Weighted cluster bounds for the spinless t–V model on a chain with triangles and five sites per cell at n = 1/2

Spinless fermions move on an infinite one-dimensional lattice with sites A, B, C, D and E in each cell. Each cell's bonds, with the far end's cell offset in brackets, are of four types:
  α: A–C, A–E
  β: B–D
  γ: C–D, D–E, C–D(1), E–D(1)
  δ: C–E
Coordination numbers are 2 for A, 1 for B, 4 for C and E, and 5 for D.

  H = Σ_bonds [−t T_ij + V q_i q_j],

with T_ij = c†_i c_j + h.c. and q_i = n_i − ½. Here t = 1 and V = 1. There are n = 1/2 fermions per site, or 5/2 per cell, and e is the ground-state energy per site. How well do clusters of 2 to 14 sites bound e from below?

Bounds are rounded outwards (lower ones down, upper ones up). Unless stated otherwise, gaps and percentages come from the printed numbers.

Single bonds. First write H as a sum of two-site operators h.
  α, 2 per cell (1 = A, 2 = C): h = −T_12 + q_1 q_2. With N = 0 to 2 fermions the lowest levels are 0.25, −1.25 and 0.25.
  β, 1 per cell (1 = B, 2 = D): the same h as α.
  γ, 4 per cell (1 = C, 2 = D): the same h as α.
  δ, 1 per cell (1 = C, 2 = E): the same h as α.
The minima add, so e ≥ [2 × (−1.25) − 1.25 + 4 × (−1.25) − 1.25]/5 = −2.0000.

Upper bounds come from trial states. Uncorrelated sites, filled at random, have energy 0. A Hartree–Fock state with about equal densities on equivalent sites gives e ≤ −0.7810. Matrix-product states of bond dimension 16 and 40 give e ≤ −0.7850 and −0.7852. A gap is the distance from a lower bound to −0.7852, relative to the energy 0.7852 gained over the uncorrelated sites.

Anderson's clusters. Averaging a ground state over the lattice's symmetries keeps its energy and gives equivalent terms equal means. The equivalent sites are C ~ E. So if a cluster operator h has the same total coefficient, for each type of term, as one cell of H − μ Σ q_i, then 5e = ⟨h⟩, which is at least the lowest level λ of h over all sectors of particle number. Each bound has its own best μ, and a cluster's means refer to a mixture of the lowest states of h with the right density. Several clusters (I, II, …) may share h, and then their λ add. In equal sharing, each of them counts once for every symmetric copy that it has per cell. The table gives the lower bound on e when each total is shared equally, and when the shares are optimized. Sites are named by position, so B1 is site B of cell 1.
row | sites | shape | bonds | largest sector | equal weights | optimized | gap | seconds
(a) | A0 C0 E0; B0 C0 D0 | triangle; path | 2α 1δ; 1β 1γ | 3 | −1.4700 | −1.4275 | 82% | <0.1
(b) | A0 C0 D0 E0; B0 C0 D0 E0 | two triangles; triangle, one dangling site | 2α 2γ 1δ; 1β 2γ 1δ | 6 | −1.0164 | −0.9876 | 26% | 0.1
(c) | A0 B0 C0 D0 E0 | two triangles, one dangling site | 2α 1β 2γ 1δ | 10 | −0.9369 | −0.9369 | 19% | <0.1
(d) | A0 B0 C0 D0 E0 D1 | three triangles, one dangling site | 2α 1β 4γ 1δ | 20 | −0.8937 | −0.8664 | 10% | 0.1
(e) | A0 B0 C0 D0 E0 B1 D1 | three triangles, two dangling sites | 2α 2β 4γ 1δ | 35 | −0.8421 | −0.8421 | 7.2% | <0.1
(f) | A0 C0 E0 A1 B1 C1 D1 E1 | four triangles, one dangling site | 4α 1β 4γ 2δ | 70 | −0.8364 | −0.8364 | 6.5% | <0.1
(g) | A0 C0 D0 E0 B1 C1 D1 E1 | four triangles, one dangling site | 2α 1β 6γ 2δ | 70 | −0.9105 | −0.8268 | 5.3% | 0.2
(h) | A0 C0 D0 E0 A1 B1 C1 D1 E1 | five triangles, one dangling site | 4α 1β 6γ 2δ | 126 | −0.8607 | −0.8163 | 4.0% | 0.3
(i) | A0 C0 D0 E0 A1 B1 C1 D1 E1 D2 | six triangles, one dangling site | 4α 1β 8γ 2δ | 252 | −0.8838 | −0.8131 | 3.6% | 0.3
(j) | A0 C0 E0 A1 B1 C1 D1 E1 A2 C2 D2 E2 | seven triangles, one dangling site | 6α 1β 8γ 3δ | 924 | −0.8583 | −0.8154 | 3.8% | 2
(k) | A0 B0 C0 D0 E0 A1 B1 C1 D1 E1 B2 D2 | six triangles, three dangling sites | 4α 3β 8γ 2δ | 924 | −0.8176 | −0.8043 | 2.4% | 1
(l) | A0 C0 D0 E0 A1 B1 C1 D1 E1 A2 C2 D2 E2 D3 | nine triangles, one dangling site | 6α 1β 12γ 3δ | 3432 | −0.8981 | −0.8112 | 3.3% | 5
With equal weights (g), (h), (i), (j) and (l) each lose to some smaller cluster. Optimized, (h) with 9 sites beats every equal-weight row. At equal size, optimized (k) beats (j) despite having fewer bonds.

Number the sites as listed, from 1. Row (a) has bonds α 12 13, δ 23 in I and β 13, γ 23 in II. Its optimized weights, at μ = 0.17, round to
  h on I = −2(T_12 + T_13)/2 − T_23 + 2(q_1 q_2 + q_1 q_3)/2 + q_2 q_3 − 0.17 q_1 − 2(q_2 + q_3)/2.
  h on II = −T_13 − 4 T_23 + q_1 q_3 + 4 q_2 q_3 − 0.17 q_1 + 1.66 q_2 − 0.17 q_3.
With 0, 1, 2, … fermions the lowest levels are about 1.83, −1.934, −1.934, −0.34 on I; 0.59, −5.207, −5.202, 1.91 on II. The proved minima give e ≥ [−1.9345 − 5.2071]/5 ≥ −1.4284. A separate certificate, not shown, has less rounded coefficients, and its own minima over all particle numbers give −1.4275.

Row (b) has bonds α 12 14, γ 23 34, δ 24 in I and β 13, γ 23 34, δ 24 in II. Its optimized weights, at μ = −0.04, round to
  h on I = −2(T_12 + T_14)/2 − 1.61(T_23 + T_34)/2 − 0.78 T_24 + 2(q_1 q_2 + q_1 q_4)/2 + 2.86(q_2 q_3 + q_3 q_4)/2 + 0.62 q_2 q_4 + 0.04 q_1 − 0.02(q_2 + q_4)/2 + 0.86 q_3.
  h on II = −T_13 − 2.39(T_23 + T_34)/2 − 0.22 T_24 + q_1 q_3 + 1.14(q_2 q_3 + q_3 q_4)/2 + 0.38 q_2 q_4 + 0.04 q_1 + 0.1(q_2 + q_4)/2 − 0.82 q_3.
The levels are about 0.93, −2.601, −2.598, −1.35, 1.81 on I; 0.97, −2.342, −2.338, −1.99, 0.29 on II. The proved minima give e ≥ [−2.6008 − 2.3417]/5 = −0.9885. A separate certificate with less rounded coefficients gives −0.9876.

Row (d) has bonds α 13 15, β 24, γ 34 36 45 56, δ 35. Its optimized weights, at μ = 0.77, round to
  h = −2(T_13 + T_15)/2 − T_24 − 3.04(T_34 + T_45)/2 − 0.96(T_36 + T_56)/2 − T_35 + 2(q_1 q_3 + q_1 q_5)/2 + q_2 q_4 + 1.02(q_3 q_4 + q_4 q_5)/2 + 2.98(q_3 q_6 + q_5 q_6)/2 + q_3 q_5 − 0.77 q_1 − 0.77 q_2 − 1.54(q_3 + q_5)/2 − 1.01 q_4 + 0.24 q_6.
The levels are about 3.92, −1.79, −3.73, −4.332, −4.331, −2.94, 0.07. The proved minimum gives e ≥ −4.3320/5 = −0.8664.

Row (h) has bonds α 12 14 57 59, β 68, γ 23 28 34 48 78 89, δ 24 79. In its certificate, at μ = 0.46, h is the sum over rows of the coefficient times the average of the operators.
operators | equal share | mean at equal shares (uncertified) | optimized coefficient, rounded
T_ij on α bonds, total −2:
  T_12, T_14 | 1/2 | 0.40 | −1.18
  T_57, T_59 | 1/2 | 0.46 | −0.82
T_ij on γ bonds, total −4:
  T_23, T_34 | 1/3 | 0.52 | −0.5
  T_28, T_48 | 1/3 | 0.24 | −2.08
  T_78, T_89 | 1/3 | 0.33 | −1.42
T_ij on δ bonds, total −1:
  T_24 | 1/2 | 0.53 | −0.68
  T_79 | 1/2 | 0.68 | −0.32
q_i q_j on α bonds, total 2:
  q_1 q_2, q_1 q_4 | 1/2 | −0.11 | 1.5
  q_5 q_7, q_5 q_9 | 1/2 | −0.07 | 0.5
q_i q_j on γ bonds, total 4:
  q_2 q_3, q_3 q_4 | 1/3 | −0.11 | 1.35
  q_2 q_8, q_4 q_8 | 1/3 | −0.03 | 1.29
  q_7 q_8, q_8 q_9 | 1/3 | −0.04 | 1.36
q_i q_j on δ bonds, total 1:
  q_2 q_4 | 1/2 | −0.01 | 0.59
  q_7 q_9 | 1/2 | −0.09 | 0.41
q_i on A, total −0.46:
  q_1 | 1/2 | 0.31 | −0.09
  q_5 | 1/2 | 0.08 | −0.37
q_i on C and E, total −0.92:
  q_2, q_4 | 1/2 | −0.24 | −0.55
  q_7, q_9 | 1/2 | −0.16 | −0.37
q_i on D, total −0.46:
  q_3 | 1/2 | 0.18 | 0.27
  q_8 | 1/2 | 0.03 | −0.73
The terms that leave no choice add −T_68 + q_6 q_8 − 0.46 q_6.
The levels are about 3.15, −1.20, −3.00, −4.01, −4.081, −4.081, −3.76, −3.23, −2.01, 0.85. The proved minimum gives e ≥ −4.0815/5 = −0.8163. Equal weights let ⟨T_23⟩ exceed ⟨T_28⟩ by 0.28, and the optimum brings both to about 0.35.

Reweighting (h) gains 0.0444, or 59% of its gap at equal weights. By the unrounded bounds of separate runs, reweighting only q_i q_j gives 59% of that gain, only T_ij gives 48% and only q_i gives 37%. Reweighting all but q_i q_j gives over 99%, all but T_ij gives 78% and all but q_i gives 91%.

The gap 0.0311 of (h) splits among the terms of H by the difference of their uncertified means:
term | coefficient per site | mean in the bound | in the best trial state | part of the gap
T_ij on α bonds | −0.4 | 0.44434 | 0.46374 | −0.0078
T_ij on β bonds | −0.2 | 0.64217 | 0.62919 | 0.0026
T_ij on γ bonds | −0.8 | 0.34910 | 0.30954 | 0.0316
T_ij on δ bonds | −0.2 | 0.61206 | 0.59655 | 0.0031
q_i q_j on α bonds | 0.4 | −0.08542 | −0.09132 | −0.0024
q_i q_j on β bonds | 0.2 | −0.10362 | −0.09637 | 0.0015
q_i q_j on γ bonds | 0.8 | −0.05287 | −0.05192 | 0.0008
q_i q_j on δ bonds | 0.2 | −0.05603 | −0.04828 | 0.0016
These approximate parts add up to 0.0310.

Result: −0.8043 ≤ e ≤ −0.7852, a gap of 2.4%. The lower bound comes from row (k), by a separate certificate that is not shown.